A strict-correlation bound on the ground state of six electrons hopping on 12 sites in a row

A finite lattice model has six spin-polarized electrons, at most one per site. The sites are at A 0, B 1, C 2, D 3, E 4, F 5, G 6, H 7, J 8, K 9, L 10, M 11. The Coulomb pair energy 60/r is rounded to w = 60, 30, 20, 15, 12, 10, 9, 8, 7, 6, 5 at distances r = 1, 2, 3, 4, 5, 6, 7, 8, 9, 10, 11. An attraction −w to E (−90 on the site itself) gives the rounded site energies v = A −15, B −20, C −30, D −60, E −90, F −60, G −30, H −20, J −15, K −12, L −10, M −9. With n_i counting the particles on site i, the Hamiltonian is Ĥ = T + Σ v_i n_i + W, where W is the total repulsion and T hops with amplitude −t = −3 along the bonds AB, BC, CD, DE, EF, FG, GH, HJ, JK, KL, LM. E₀ is its lowest eigenvalue.

Bounds are rounded outwards (lower ones down, upper ones up). Gaps come from the printed numbers.

The pair energies are
   B  C  D  E  F  G  H  J  K  L  M
A 60 30 20 15 12 10  9  8  7  6  5
B    60 30 20 15 12 10  9  8  7  6
C       60 30 20 15 12 10  9  8  7
D          60 30 20 15 12 10  9  8
E             60 30 20 15 12 10  9
F                60 30 20 15 12 10
G                   60 30 20 15 12
H                      60 30 20 15
J                         60 30 20
K                            60 30
L                               60

Upper bounds. Without hopping, a best configuration (list of occupied sites) is ACEFJM, with repulsion 271 and site energy −219, so E₀ ≤ 52. A trial vector from diagonalizing 924 states gives E₀ ≤ 43.47, with ⟨n⟩ = A 0.98, B 0.03, C 0.49, D 0.50, E 0.99, F 0.47, G 0.51, H 0.05, J 0.49, K 0.49, L 0.03, M 0.98 (rounding makes them total 6.01). Gaps are relative to the 8.53 that hopping gains.

Lower bounds. For any potential u, Ĥ = (T + Σ (v_i + u_i) n_i) + (W − Σ u_i n_i). The first part describes free fermions, and is at least the sum of its lowest filled levels, which are rounded down here. The second is classical, and is at least its minimum over the 924 configurations.
1. Take u = 0. The filled levels sum to −90.60 − 60.30 − 59.72 − 30.60 − 30.60 − 20.89 = −292.71. The classical minimum is 240, at ACEHKM. So E₀ ≥ −52.71 (gap 1128%).
2. Take u = −v, which leaves bare hopping. The filled levels sum to −5.83 − 5.32 − 4.50 − 3.41 − 2.13 − 0.73 = −21.92. The classical minimum is 271 − 219 = 52, at ACEFJM (tied with ADEGKM). So E₀ ≥ 30.08 (gap 157%).
3. Take the mean field of the trial occupations, Σ_{j≠i} w_ij ⟨n_j⟩, rounded and shifted: u = (6, 92, 66, 94, 68, 97, 66, 87, 52, 49, 83, 0). The filled levels sum to −22.32 − 9.12 − 9.11 + 31.86 + 33.31 + 33.79 = 58.41. The classical minimum is 301 − 502 = −201, at BDFHKL. So E₀ ≥ −142.59 (gap 2181%).
4. Maximize over u, which is Kohn–Sham theory with the strictly correlated functional, and round: u = (7, 26, 24, 53, 70, 50, 22, 17, 8, 4, 14, 0). The filled levels sum to −21.49 − 12.30 − 11.26 − 9.63 − 9.51 − 8.46 = −72.65. The classical minimum is 294 − 182 = 112, at ACEFHL (tied with ACEFJM, ADEGKM, BDEGKM and BDFHKM). So E₀ ≥ 39.35 (gap 48%).

Before u is rounded, mixtures of the free ground states and of the classical minima share one density, A 0.94, B 0.06, C 0.50, D 0.50, E 0.95, F 0.54, G 0.46, H 0.11, J 0.43, K 0.50, L 0.07, M 0.93 (uncertified; rounding makes them total 5.99). The determinant of the filled levels is itself a trial state, with energy at most 48.4. The gap of 4.12 has two sources: the trial vector lies 1.40 above step 4's sum of levels and 2.72 above its classical minimum. Eight of the vector's likeliest configurations are
configuration | repulsion W | Σu | W − Σu above its minimum | probability
ADEGKM | 268 | 156 | 0 | 0.188
ACEFJM | 271 | 159 | 0 | 0.177
ACEGKM | 241 | 127 | 2 | 0.107
ADEGJM | 274 | 160 | 2 | 0.103
ADEFJM | 304 | 188 | 4 | 0.093
ACEFKM | 271 | 155 | 4 | 0.089
ACEGJM | 246 | 131 | 3 | 0.079
ADEFKM | 303 | 184 | 7 | 0.063

Changing the hopping, with u optimized anew and each gap relative to that hopping's gain:
t | E₀ ≥, with u = 0 | E₀ ≥, best u | E₀ ≤ | gap
1 | −50.3 | 48.51 | 50.60 | 149%
3 | −52.8 | 39.35 | 43.47 | 48%
10 | −75.7 | −3.12 | 8.21 | 26%
30 | −188.2 | −144.69 | −121.07 | 14%
100 | −681.7 | −653.82 | −620.91 | 4.9%